Raising a lower bound one Pauli string at a time: one Si–C σ bond and three Si–H σ bonds of the anion [CH-]=C(C)[SiH3]

The anion C₃H₇Si⁻ (SMILES [CH-]=C(C)[SiH3], with its heavy atoms numbered from the left). Bond lengths in Å: C2–Si 1.88; Si–H9, Si–H10 1.49; Si–H11 1.48. We keep 8 electrons in 8 localized RHF/cc-pVDZ orbitals, and freeze the other 32. Filled in the mean field: 1 = σ(C2–Si), 2 = σ(Si–H11), 3 = σ(Si–H9), 4 = σ(Si–H10). Empty: 5 = σ*(Si–H9), 6 = σ*(Si–H10), 7 = σ*(Si–H11), 8 = σ*(C2–Si).

We keep only the states in which each of the orbital pairs (1, 8), (2, 7), (3, 5) and (4, 6) holds one up and one down electron. Each electron is then a qubit, which is 0 in the first orbital of its pair and 1 in the second. Qubits 1, 2, 3 and 4 are the pairs' up electrons, and 5, 6, 7 and 8 their down electrons. Leaving out states can only raise the energy, so a lower bound for these qubits is not one for the whole active space. In Pauli strings, with rounded coefficients in millihartree and without its constant or any very small terms, H is defined as the average of this sum and its image under the exchange of qubits 1 ↔ 5, 2 ↔ 6, 3 ↔ 7 and 4 ↔ 8:
39 X1 − 651 Z1 + 3 X2 − 609 Z2 + 9 X3 − 611 Z3 + 9 X4 − 611 Z4 − 4 X1X2 − 8 X1Z2 + 9 Z1X2 − 4 Z1Z2 − 3 X1X3 − 13 X1Z3 + 9 Z1X3 − 5 Z1Z3 − 3 X1X4 − 13 X1Z4 + 9 Z1X4 − 5 Z1Z4 + 113 X1X5 + 4 X1Z5 + 16 Z1Z5 − 16 X1X6 + 5 Z1X6 − 6 Z1Z6 − 15 X1X7 − 5 X1Z7 + 5 Z1X7 − 6 Z1Z7 − 15 X1X8 − 5 X1Z8 + 5 Z1X8 − 6 Z1Z8 + 7 X2Z3 + 6 Z2X3 − 3 Z2Z3 + 7 X2Z4 + 6 Z2X4 − 3 Z2Z4 + 109 X2X6 − 31 X2Z6 + 18 Z2Z6 + 15 X2X7 − 5 Z2Z7 + 15 X2X8 − 5 Z2Z8 + 6 X3Z4 + 6 Z3X4 − 3 Z3Z4 + 105 X3X7 − 35 X3Z7 + 19 Z3Z7 + 15 X3X8 − 4 Z3Z8 + 105 X4X8 − 35 X4Z8 + 19 Z4Z8

E₀ is the lowest eigenvalue of this H. Its energy is linear in the moments, the expectation values of Pauli strings. As H is real, we can take the state to be real, so that strings with an odd number of Y's have moment zero. We also average the state over the exchange, so that a string and its image have the same moment. Minimizing ⟨H⟩ over all values of the moments that meet a chosen set of necessary conditions is a semidefinite program, and gives a lower bound (the moment or sum-of-squares hierarchy, or bootstrap).

The conditions that we impose are:
- Box bounds: every moment is within ±1.
- The square O†O has ⟨O†O⟩ ≥ 0 for every real combination O of the operators in a chosen basis, so that their moment matrix ⟨A†B⟩ is positive semidefinite. The basis can hold 1 and any string on one or two qubits, times i if it has an odd number of Y's. Products follow from X² = Y² = Z² = 1, XY = iZ, YZ = iX and ZX = iY. A moment enters the program when it first appears in H or in a condition, so a larger basis can bring new unknowns. So we test a candidate on the known part of its matrix, leaving out the operators whose products with it are new moments.

This H is small enough to diagonalize, so we do that first. To make a trial state, we take the main kets of the exact lowest state, and optimize and round their amplitudes. This trial state, which we don't normalize, gives an upper bound. Its kets give the qubits in order, with Z = 1 on 0 and Z = −1 on 1.
ψ = 200|00000000⟩ − 17|01000100⟩ − 16|10001000⟩ − 16|00100010⟩ − 16|00010001⟩ + |01001000⟩ + |10000100⟩ − |00100100⟩ − |00010100⟩ + |11001100⟩ − |01000010⟩ − |00010010⟩ + |10101010⟩ + |01100110⟩ − |01000001⟩ − |00100001⟩ + |10011001⟩ + |01010101⟩ + |00110011⟩
Its energy is U ≈ −2501.055, and its correlation energy, counted from its first ket, is 36. By the gap we mean U minus the lower bound, and by a gain or loss a rise or fall of the lower bound. We also use E₀ to judge our progress and decide when to stop.

We start with these operators in the basis:
Basis: 1, X1, Z1, Z2, Z3, Z4, X5, Z5, Z6, Z7, Z8, X1X5, X2X6, X2Z6, Z2X6, X3X7, X3Z7, Z3X7, X4X8, X4Z8, Z4X8
The bound is then −2690.7.

At each step we look for single operators or small groups that would rule out the current minimizer, and shortlist them, mainly by cheap estimates that use ψ. We try each candidate by solving again, and keep the one that raises the bound most per operator. Those that we show or work through are picked afterwards: the winner, and a sample that favours large gains and violations. Choices are made before rounding, and ties or very near ties are broken arbitrarily. Gains, losses and computed bounds follow from the rounded gaps, so a very small gain or loss shows as zero. Moments, matrix entries, weights and other diagnostics are each rounded from unrounded values, so they can disagree in the last digits, or show as zero when small. Numbers are computed in floating point unless they are called proved. Proved bounds are rounded outwards, and the windows between them come from the printed numbers, as do percentages. By the minimizer we mean the optimal moments, taken near their analytic centre if they aren't unique.

The dual solution is a certificate: it writes ⟨H⟩ as the bound plus nonnegative terms, such as weighted squares. A term's slack is its value in ψ, so the slacks add up to the gap and show where the bound, or ψ, falls short. In a tight certificate, an operator's square can therefore have a large weight only if the operator nearly annihilates ψ. A certificate's split into squares isn't unique, so squares that we quote in different places can come from different splits.

Step 1. The gap is 189.6. We try 30 candidates, and show 8.
(a) The minimizer has ⟨X1X2⟩ = 1 (0.00 in ψ; coefficient −4 in ⟨H⟩, counting every term with this moment), ⟨X1X2Z6⟩ = −0.53 (0.00 in ψ; coefficient 0 in ⟨H⟩) and ⟨Z2⟩ = 0.98. For O = X2 − 0.9 X1 − 0.8 X2Z6,
⟨O†O⟩ = 2.45 − 1.8⟨X1X2⟩ − 1.6⟨Z2⟩ + 1.44⟨X1X2Z6⟩ = 2.45 − 1.80 − 1.57 − 0.76 = −1.68, against 0.88 in ψ.
Adding X2 would bring in 9 new moments, and constrain ⟨X1X6⟩, ⟨Z1X2⟩, ⟨X2Z3⟩, ⟨X2Z4⟩ and 2 more, whose box-bound terms have slack 16 + 9 + 7 + 7 + 9 = 48. It gains 34.9.
(b) The minimizer has ⟨X1X6⟩ = 1 (0.01 in ψ; coefficient −16 in ⟨H⟩), ⟨Z1X6⟩ = −1 (0.00 in ψ; coefficient 5 in ⟨H⟩), ⟨X1Z2⟩ = 0.14 and ⟨Z1Z2⟩ = 0.98. For O = Z1 − iY1X6 + 0.7 X1 − 0.6 Z2,
⟨O†O⟩ = 2.85 − 2⟨X1X6⟩ − 1.2⟨Z1Z2⟩ + 1.4⟨Z1X6⟩ − 0.84⟨X1Z2⟩ = 2.85 − 2.00 − 1.18 − 1.40 − 0.12 = −1.85, against 1.7 in ψ.
Adding iY1X6 would bring in the new moments ⟨Y1Y6⟩, ⟨X1X2Z5⟩ and ⟨Y1X2Y6⟩, and constrain ⟨X1X6⟩ and ⟨Z1X6⟩, whose box-bound terms have slack 16 + 5 = 21. It gains 18.6.
Gains from other candidates: X3 → 32.0; X4 → 32.0; X6 → 34.9; X8 → 32.0; X1X2 and X1X8 → 24.9; iX2Y5 → 18.6.
We keep X2.

In tables, O combines the new operators, and perhaps some already in the basis, so that its square has a negative average at the minimizer.

Step 2. The gap is 154.7. We try 29 candidates, and show 9.
Terms with most slack, taking at most one from each block: the square of X5 − 0.92 X2 − 0.39 Z3 + 1.57 + … with weight 8.9 has 16; 15(1 − ⟨X1X7⟩) has 15; 15(1 − ⟨X1X8⟩) has 15.
The off-diagonal moments that lower the minimizer's energy most, relative to ψ, are ⟨X1X7⟩ = 1 (0.00 in ψ; coefficient −15 in ⟨H⟩), ⟨X1X8⟩ = 1 (0.00 in ψ; coefficient −15 in ⟨H⟩) and ⟨X1X6⟩ = 0.94 (0.01 in ψ; coefficient −16 in ⟨H⟩).
The minimizer has ⟨X1X3⟩ = 1 (0.00 in ψ; coefficient −3 in ⟨H⟩), ⟨X2X7⟩ = −1 (−0.01 in ψ; coefficient 15 in ⟨H⟩) and ⟨X1X6⟩ = 0.94 (0.01 in ψ; coefficient −16 in ⟨H⟩). For O = X2 − X5 + X7,
⟨O†O⟩ = 3 − 2⟨X1X6⟩ + 2⟨X2X7⟩ − 2⟨X1X3⟩ = 3.00 − 1.88 − 2.00 − 2.00 = −2.88, against 3.0 in ψ.
Adding X7 would bring in 9 new moments, and constrain ⟨X1X7⟩, ⟨X2X7⟩, ⟨Z1X3⟩, ⟨Z2X3⟩ and 3 more, whose box-bound terms have slack 15 + 15 + 9 + 6 + 14 = 59. It gains 41.3.
Other candidates:
add | O | ⟨O†O⟩ | in ψ | gain
iY1, X1X3, X1X8 | X1X3 + X1X8 − 0.8 iY1 − 0.8 | −5.1 | 3.3 | 48.6
X8 | X2 − X5 + X8 | −2.9 | 3.0 | 41.3
iY1X3, iY1X5, iY1X8 | iY1X3 + iY1X8 − 0.8 Z1 − 0.8 iY1X5 | −5.3 | 3.1 | 44.5
Z1X7 | Z1X7 + 0.6 X3X7 − 0.6 Z3X7 + 0.6 | −1.7 | 0.80 | 13.4
X2X8 | X2X8 − 0.6 Z8 + 0.6 X2Z6 + 1 | −1.7 | 1.5 | 18.1
iX3Y6 | Z6 − 0.7 Z2 + 0.7 iX3Y6 | −0.82 | 0.57 | 14.5
iX4Y7 | Z7 − 0.7 Z8 + 0.7 iX4Y7 | −0.82 | 0.60 | 14.4
Z5X7 | Z5X7 + 0.6 X3X7 − 0.6 Z3X7 + 0.6 | −1.7 | 0.80 | 14.5
We keep X7. To see why X7 and Z3X7 go together, note that X7|00000000⟩ = Z3X7|00000000⟩. So this ket of ψ is annihilated by X7 − Z3X7. Its square averages to 0.025 in ψ, against 1.0 for X7 alone. The new certificate has X7 in the square of X7 − 0.48 Z3X7 − 0.36 X1 + 0.22 Z5 + …, with weight 21, and its cross terms with X7 supply all of the coefficient 9 of ⟨Z1X3⟩ in ⟨H⟩.

Step 3. The gap is 113.4. We try 30 candidates, and show 8.
Terms with most slack: the square of X2 + 0.92 X7 − 0.51 X5 − 1.36 + … with weight 12 has 20; 15(1 − ⟨X1X8⟩) has 15.
(a) The minimizer has ⟨X1X4⟩ = 1 (0.00 in ψ; coefficient −3 in ⟨H⟩), ⟨X2X8⟩ = −1 (−0.01 in ψ; coefficient 15 in ⟨H⟩) and ⟨X1X6⟩ = 0.86 (0.01 in ψ; coefficient −16 in ⟨H⟩). For O = X2 − X5 + X8,
⟨O†O⟩ = 3 − 2⟨X1X6⟩ + 2⟨X2X8⟩ − 2⟨X1X4⟩ = 3.00 − 1.72 − 2.00 − 2.00 = −2.72, against 3.0 in ψ.
Adding X8 would bring in 10 new moments, and constrain ⟨X1X8⟩, ⟨X2X8⟩, ⟨Z1X4⟩, ⟨Z2X4⟩ and 3 more, whose box-bound terms have slack 15 + 15 + 9 + 6 + 14 = 59. It gains 35.9.
(b) The minimizer has ⟨X3X8⟩ = −1 (−0.01 in ψ; coefficient 15 in ⟨H⟩) and ⟨Z3Z7⟩ = 1.00. For O = Z7 − 0.7 Z3 + 0.7 iX4Y7,
⟨O†O⟩ = 1.98 − 1.4⟨Z3Z7⟩ + 1.4⟨X3X8⟩ = 1.98 − 1.40 − 1.40 = −0.82, against 0.57 in ψ.
Adding iX4Y7 would bring in 6 new moments, and constrain ⟨X3X8⟩, whose box-bound term has slack 15. It gains 14.5.
Gains from other candidates: X4 → 34.6; X2X8 → 18.3; X3X8 → 14.8; iX4Y5 → 19.0; X4X6 → 14.9; Z7X8 → 7.1.
We keep X8.

Step 4. The gap is 77.5. We try 29 candidates, and show 8.
Terms with most slack: the square of X2 + 0.8 X7 + 0.8 X8 − 1.63 + … with weight 11 has 29; 15(1 + ⟨X3X8⟩) has 15.
Off the diagonal, the energy is lowered most by ⟨X3X8⟩ = −1 (−0.01 in ψ; coefficient 15 in ⟨H⟩), ⟨X2X7⟩ = −0.92 (−0.01 in ψ; coefficient 15 in ⟨H⟩), ⟨X2X8⟩ = −0.92 (−0.01 in ψ; coefficient 15 in ⟨H⟩) and ⟨X1X7⟩ = 0.86 (0.00 in ψ; coefficient −15 in ⟨H⟩).
The minimizer has ⟨X3X8⟩ = −1 (−0.01 in ψ; coefficient 15 in ⟨H⟩), ⟨Z3⟩ = 0.98 and ⟨Z3Z7⟩ = 1.00. For O = X3 + 0.7 X8 + 0.4 iY3 + 0.4 iY3Z7,
⟨O†O⟩ = 1.81 + 1.4⟨X3X8⟩ − 0.48⟨Z3⟩ − 0.8⟨Z3Z7⟩ = 1.81 − 1.40 − 0.47 − 0.80 = −0.86, against 0.52 in ψ.
Adding X3, iY3 and iY3Z7 would bring in the new moment ⟨X2X3⟩. They gain 37.4, and separately they gain 10.9, 18.4 and 13.8.
Other candidates:
add | O | ⟨O†O⟩ | in ψ | gain
iY1 | X1 + 0.8 iY1 − 0.7 X7 | −0.64 | 0.55 | 25.6
iY8 | Z4X8 + 0.7 iY8 − 0.7 Z3X7 | −0.82 | 0.58 | 23.1
iZ1Y5 | X5 + 0.8 iZ1Y5 − 0.6 X3Z7 | −0.56 | 0.40 | 22.0
Y3Y8, Z3Z8 | Z3Z8 − 0.7 Z3 − 0.7 Y3Y8 | −0.80 | 0.58 | 14.7
iY5Z6 | X5 + 0.8 iY5Z6 − 0.6 X3Z7 | −0.55 | 0.44 | 17.1
X7X8 | Z3 − X7X8 − 0.6 Z7 − 0.6 X3X7 | −1.6 | 1.5 | 10.9
iY7Z8 | X7 + 0.7 X2 + 0.7 iY7Z8 | −0.71 | 0.60 | 19.8
We keep iY1. Note that iY1|00000000⟩ = −X1|00000000⟩. So this ket of ψ is annihilated by iY1 + X1. Its square averages to 0.025 in ψ, against 1.0 for iY1 alone. The new certificate has iY1 in the square of X1 + 0.98 iY1 + 0.2 Z1 + 0.18 X5 + …, with weight 288.

Step 5. The gap is 51.9. We try 29 candidates, and show 7.
Terms with most slack: the square of X2 + 0.49 X7 + 0.49 X8 − 1.23 + … with weight 19 has 21; 15(1 + ⟨X3X8⟩) has 15.
(a) The minimizer has ⟨Z2X3X6⟩ = −0.96 (−0.01 in ψ; coefficient 0 in ⟨H⟩) and ⟨Z2Z6⟩ = 1. For O = Z2 − 0.7 Z6 + 0.7 X3X6,
⟨O†O⟩ = 1.98 − 1.4⟨Z2Z6⟩ + 1.4⟨Z2X3X6⟩ = 1.98 − 1.40 − 1.34 = −0.76, against 0.57 in ψ.
Adding X3X6 would bring in 12 new moments. It gains 12.5.
(b) The minimizer has ⟨X3X4Z7⟩ = 0.98 (0.00 in ψ; coefficient 0 in ⟨H⟩), ⟨X3X8⟩ = −1 (−0.01 in ψ; coefficient 15 in ⟨H⟩), ⟨Z3Z8⟩ = 1.00 and ⟨Z3X4X8⟩ = 0. For O = Z7 − X3X4 − 0.6 Z4 − 0.6 X4X8,
⟨O†O⟩ = 2.72 − 2⟨X3X4Z7⟩ − 1.2⟨Z3Z8⟩ − 1.2⟨Z3X4X8⟩ + 1.2⟨X3X8⟩ = 2.72 − 1.96 − 1.20 + 0.00 − 1.20 = −1.64, against 1.7 in ψ.
Adding X3X4 would bring in 11 new moments. It gains 8.1.
Gains from other candidates: iY2 → 28.2; iY2Z4 → 22.3; iY2Z5 → 22.3; X2X8 → 12.2; iY2X8 → 13.4.
We keep iY2. Note that iY2|00000000⟩ = −X2|00000000⟩. So this ket of ψ is annihilated by iY2 + X2. Its square averages to 0.029 in ψ, against 1.0 for iY2 alone. The new certificate has iY2 in the square of iY2 + 0.92 X2 − 0.25 Z2 + 0.17 Z2X6 + …, with weight 216, and its cross terms with iY2 supply 72 of the coefficient 109 of ⟨X2X6⟩ in ⟨H⟩.

Step 6. The gap is 23.74. We try 29 candidates, and show 10.
Off the diagonal, the energy is lowered most by ⟨X3X8⟩ = −1 (−0.01 in ψ; coefficient 15 in ⟨H⟩), ⟨X1X5⟩ = −0.19 (−0.16 in ψ; coefficient 113 in ⟨H⟩), ⟨X2X6⟩ = −0.196 (−0.168 in ψ; coefficient 109 in ⟨H⟩) and ⟨X3X7⟩ = −0.174 (−0.158 in ψ; coefficient 105 in ⟨H⟩).
add | O | ⟨O†O⟩ | in ψ | gain
X3, iY3, iY3Z7 | X3 + 0.7 X8 + 0.6 X1X5 + 0.4 iY3Z7 + 0.3 iY3 | −1.6 | 0.93 | 18.20
iY3, Z3X8 | iY3 + 0.7 X3Z7 + 0.7 Z3X8 | −0.82 | 0.57 | 18.24
X4 | X4 + X7 + 0.8 X1X5 | −1.2 | 2.6 | 4.50
X3X4 | X3X4 + 0.8 X3X7 + 0.8 X4X8 | −1.3 | 2.3 | 2.08
X3X8 | Z3 − X3X8 − 1.4 | −1.6 | 1.2 | 12.49
iX3Y8 | Z8 − 0.7 Z4 + 0.7 iX3Y8 | −0.82 | 0.57 | 14.93
iY3X8 | Z3 − 0.7 Z7 + 0.7 iY3X8 | −0.82 | 0.57 | 15.14
X4X7 | Z4 − X4X7 − 1.4 | −1.6 | 1.2 | 12.49
iX4Y7 | Z7 − 0.7 Z3 + 0.7 iX4Y7 | −0.82 | 0.57 | 14.93
X7X8 | X7X8 + 0.8 X3X7 + 0.8 X4X8 | −1.3 | 2.3 | 2.13
We keep iY3X8.

If a square averages to −v at the minimizer, forcing it up to zero should raise the bound by about kv²/2, where k is its stiffness. A new operator often gains more than that, since it allows other squares too. One extra solve gives the stiffness of every square: 1/k = gᵀ(∇²Φ)⁻¹g, where g is the gradient of that average with respect to the independent moments, and Φ = −μ Σ log det is the interior-point solver's barrier, summed over the blocks and scalar inequalities, at the central path's point with μ = gap/200. These estimates can be a poor guide, so we leave them out at steps where box bounds account for much of the gap.

Step 7. The gap is 8.60. We try 29 candidates, and show 7.
Terms with most slack: the square of X1 + 0.98 iY1 − 0.59 X2 + 0.84 + … with weight 61 has 3.0.
Off the diagonal, the energy is lowered most by ⟨X1X5⟩ = −0.19 (−0.16 in ψ; coefficient 113 in ⟨H⟩), ⟨X2X6⟩ = −0.195 (−0.168 in ψ; coefficient 109 in ⟨H⟩) and ⟨X4X8⟩ = −0.176 (−0.158 in ψ; coefficient 105 in ⟨H⟩).
add | lowest eigenvector of the enlarged matrix | eigenvalue −v | eigenvector's square in ψ | k | kv²/2 | gain
iY7 | 0.6 iY7 + 0.4 X7 + 0.4 Z3X7 + 0.4 X3Z7 + … | −0.57 | 0.40 | 10 | 1.6 | 3.47
iX1Y5 | 0.8 X1X5 + 0.5 iX1Y5 − 0.2 X2X6 + 0.2 Z5 + … | −0.52 | 0.24 | 14 | 1.9 | 2.64
iX2Y6 | 0.7 X2X6 + 0.5 iX2Y6 − 0.2 X4X8 − 0.2 X1X5 + … | −0.53 | 0.24 | 2.9 | 0.41 | 1.59
iY2X6 | 0.7 X2X6 + 0.5 iY2X6 − 0.2 X4X8 − 0.2 X1X5 + … | −0.53 | 0.24 | 2.9 | 0.41 | 1.63
iZ2Y7 | 0.7 X7 + 0.5 iZ2Y7 + 0.3 X3Z7 + 0.3 X1X5 + … | −0.41 | 0.30 | 37 | 3.1 | 2.70
iZ3Y8 | 0.6 X8 + 0.5 iZ3Y8 + 0.3 X1X5 − 0.3 X4X8 + … | −0.28 | 0.33 | 45 | 1.8 | 2.16
iZ6Y7 | 0.7 X7 + 0.5 iZ6Y7 + 0.3 X3Z7 + 0.3 X1X5 + … | −0.40 | 0.30 | 36 | 2.9 | 2.68
We keep iY7. Note that iY7|00000000⟩ = −X7|00000000⟩. So this ket of ψ is annihilated by iY7 + X7. Its square averages to 0.025 in ψ, against 1.0 for iY7 alone. The new certificate has iY7 in the square of iY7 + 0.8 X7 − 0.3 Z7 + 0.14 X3Z7 + …, with weight 88, and its cross terms with iY7 supply 25 of the coefficient 105 of ⟨X3X7⟩ in ⟨H⟩.

Step 8. The gap is 5.13. We try 29 candidates, and show 12.
Terms with most slack: the square of X1 + 0.98 iY1 − 0.65 X2 + 0.78 + … with weight 35 has 2.1.
(a) The minimizer has ⟨X1X4X5Z8⟩ = −0.55 (0.00 in ψ; coefficient 0 in ⟨H⟩), ⟨X1X4X5⟩ = −0.58 (0.00 in ψ; coefficient 0 in ⟨H⟩), ⟨Z4⟩ = 0.99 and ⟨Y4Y8⟩ = −0.06. For O = X4Z8 + 0.8 iY4Z8 + 0.6 X1X5 + 0.4 X8,
⟨O†O⟩ = 2.16 − 1.6⟨Z4⟩ + 1.2⟨X1X4X5Z8⟩ + 0.64⟨Y4Y8⟩ + 0.48⟨X1X4X5⟩ = 2.16 − 1.58 − 0.66 − 0.04 − 0.28 = −0.40, against 0.68 in ψ.
Adding iY4Z8 would bring in the new moments ⟨Y1Y4Z8⟩, ⟨Y2Y4Z8⟩ and ⟨Y3Z4Y8⟩, and give the enlarged matrix the lowest eigenvalue −0.31, whose eigenvector's square has stiffness 54, which suggests a gain of 2.6. It gains 1.67.
(b) The minimizer has ⟨Z3Z8⟩ = 1.00. For O = X8 + 0.9 iZ3Y8 + 0.5 X1X5,
⟨O†O⟩ = 2.06 − 1.8⟨Z3Z8⟩ + ⟨X1X4X5⟩ = 2.06 − 1.80 − 0.58 = −0.32, against 0.31 in ψ.
Adding iZ3Y8 would bring in 6 new moments, and give eigenvalue −0.31 and stiffness 53, so we expect 2.5. It gains 2.29.
Gains from other candidates: X4, iY4 and iY8 → 3.06; iY8 → 2.76; iX1Y5 → 1.72; iX2Y6 → 1.15; iY2X6 → 1.14; iZ2Y8 → 2.30; iY4X8 → 1.04; iZ4Y8 → 2.66; iZ6Y8 → 1.99; iZ7Y8 → 2.25.
We keep iY8. Note that iY8|00000000⟩ = −X8|00000000⟩. So this ket of ψ is annihilated by iY8 + X8. Its square averages to 0.025 in ψ, against 1.0 for iY8 alone. The new certificate has iY8 in the square of iY8 + 0.97 X8 + 0.17 X4Z8 + 0.08 + …, with weight 268, and its cross terms with iY8 supply 89 of the coefficient 105 of ⟨X4X8⟩ in ⟨H⟩.

Step 9. The gap is 2.367. We try 30 candidates, and show 10.
Terms with most slack: the square of X1 + 0.99 iY1 + 0.32 X8 + 0.31 iY8 + … with weight 71 has 0.6.
Off the diagonal, the energy is lowered most by ⟨X1X5⟩ = −0.171 (−0.158 in ψ; coefficient 113 in ⟨H⟩), ⟨X3X7⟩ = −0.170 (−0.158 in ψ; coefficient 105 in ⟨H⟩) and ⟨X4X8⟩ = −0.170 (−0.158 in ψ; coefficient 105 in ⟨H⟩).
add | eigenvector | −v | in ψ | k | kv²/2 | gain
X4, iY4Z6 | 0.5 X4 + 0.5 iY4Z6 + 0.5 X8 − 0.4 Z4X8 + … | −0.087 | 0.010 | 160 | 0.61 | 0.666
Z1X3 | 0.5 X3Z7 + 0.5 X7 − 0.5 Z1X3 + 0.3 iY7 + … | −0.094 | 0.0085 | 150 | 0.66 | 0.516
Z1X4 | 0.5 X4Z8 + 0.5 X8 − 0.5 Z1X4 + 0.3 iY8 + … | −0.094 | 0.0085 | 200 | 0.88 | 0.527
iX2Y6 | 0.7 X2X6 + 0.5 iX2Y6 − 0.2 X4X8 − 0.2 X1X5 + … | −0.52 | 0.22 | 3.4 | 0.46 | 0.633
iY2X6 | 0.7 X2X6 + 0.5 iY2X6 − 0.2 X4X8 − 0.2 X1X5 + … | −0.52 | 0.22 | 3.4 | 0.46 | 0.635
iY3X7 | 0.7 X3X7 + 0.5 iY3X7 − 0.2 X1X5 − 0.2 X4X8 + … | −0.52 | 0.22 | 3.1 | 0.42 | 0.671
X3X8, X4X7 | 0.7 X3X8 − 0.5 X4X7 + 0.5 iY3X8 + 0.03 Z3 + … | −0.40 | 0.29 | 2.6 | 0.21 | 0.607
iX4Y8 | 0.7 X4X8 + 0.5 iX4Y8 − 0.2 X1X5 − 0.2 X3X7 + … | −0.52 | 0.22 | 3.5 | 0.47 | 0.668
iY4X8 | 0.7 X4X8 + 0.5 iY4X8 − 0.2 X1X5 − 0.2 X3X7 + … | −0.52 | 0.22 | 3.5 | 0.47 | 0.664
X5Z6 | 0.5 X5 + 0.5 X1 − 0.5 X5Z6 + 0.5 iY1 + … | −0.080 | 0.0094 | 240 | 0.77 | 0.558
We keep iY3X7.

Step 10. The gap is 1.696. We try 29 candidates, and show 8.
Terms with most slack: the square of X1 + 0.99 iY1 + 0.44 X8 + 0.41 iY8 + … with weight 59 has 0.45.
(a) The minimizer has ⟨X1X4X5X8⟩ = 1.00 (0.02 in ψ; coefficient 0 in ⟨H⟩) and ⟨Z1⟩ = 0.99. For O = X1X5 + 0.7 iX1Y5 − 0.7 X4X8,
⟨O†O⟩ = 1.98 − 1.4⟨Z1⟩ − 1.4⟨X1X4X5X8⟩ = 1.98 − 1.39 − 1.40 = −0.81, against 0.57 in ψ.
Adding iX1Y5 would bring in 6 new moments, and give eigenvalue −0.48 and stiffness 5.3, so we expect 0.61. It gains 0.546.
(b) The minimizer has ⟨Z1Z8⟩ = 0.999 (0.975 in ψ) and ⟨X1X5⟩ = −0.169. For O = Z4Z5 − 0.2 X1X5 − 1,
⟨O†O⟩ = 2.04 − 2⟨Z1Z8⟩ + 0.4⟨X1X5⟩ = 2.040 − 1.998 − 0.068 = −0.026, against 0.027 in ψ.
Adding Z4Z5 would bring in 15 new moments, and give eigenvalue −0.016 and stiffness 5300, so we expect 0.68. It gains 0.413.
Gains from other candidates: iY1X5 → 0.545; X1X8, iX1Y8 and X4X5 → 0.343; Z2X5 → 0.435; iY2X6 → 0.471; X4Z6 → 0.353; iY4X8 → 0.499.
We keep iX1Y5.

Steps 11 to 13, showing only what we keep:
step | gap | add | O | ⟨O†O⟩ | in ψ | gain
11 | 1.150 | iX2Y6 | X2X6 + 0.7 iX2Y6 − 0.7 X4X8 | −0.80 | 0.57 | 0.258
12 | 0.892 | X3X8 | Z3 − Z7 + 0.7 X3X8 + 0.7 iY3X8 | −0.031 | 0.013 | 0.238
13 | 0.654 | iY5 | X2 − X2Z6 − 0.6 X5 − 0.6 iY5 + 0.2 Z2X6 | −0.019 | 0.011 | 0.114

With 13 operators added, the bound is −2501.595 and the gap is 0.540. We stop here, because little is left to gain in this way.

To see which of the first 12 choices still matter, we take each out of the final basis in turn:
operators | gain when added | loss if removed now
X2 | 34.9 | 78.3
X7 | 41.3 | 53.2
X8 | 35.9 | 59.2
iY1 | 25.6 | 0.207
iY2 | 28.2 | 1.572
iY3X8 | 15.14 | 0.135
iY7 | 3.47 | 0.730
iY8 | 2.76 | 1.171
iY3X7 | 0.671 | 0.247
iX1Y5 | 0.546 | 0.326
iX2Y6 | 0.258 | 0.261
X3X8 | 0.238 | 0.237

The sum-of-squares certificate for the conditions that we chose, rounded to rational numbers and verified in exact arithmetic, proves E₀ ≥ −2501.596. These are some of its main squares:
weight | operator | slack
274 | iY2 + 0.99 X2 + 0.17 Z2X6 − 0.07 Z2 + … | 0.07
266 | iY8 + 0.98 X8 + 0.16 X4Z8 − 0.06 Z4 + … | 0.11
254 | iY7 + 0.97 X7 + 0.16 X3Z7 − 0.05 Z3 + … | 0.11
168 | X1 + 0.97 iY1 + 0.29 X5 + 0.13 iY5 + … | 0.08
125 | iY5 + 0.99 X5 + 0.35 Z5 − 0.38 + … | 0.08
23 | Z7 + 0.54 Z3 − 0.27 X3X7 − 1.49 + … | 0.03

With the trial state, we have proved −2501.596 ≤ E₀ ≤ −2501.054, a window of 0.542, or 1.5% of ψ's correlation energy. Our earlier diagonalization gave E₀ ≈ −2501.441, so the lower bound is off by 0.155 and the upper by 0.387.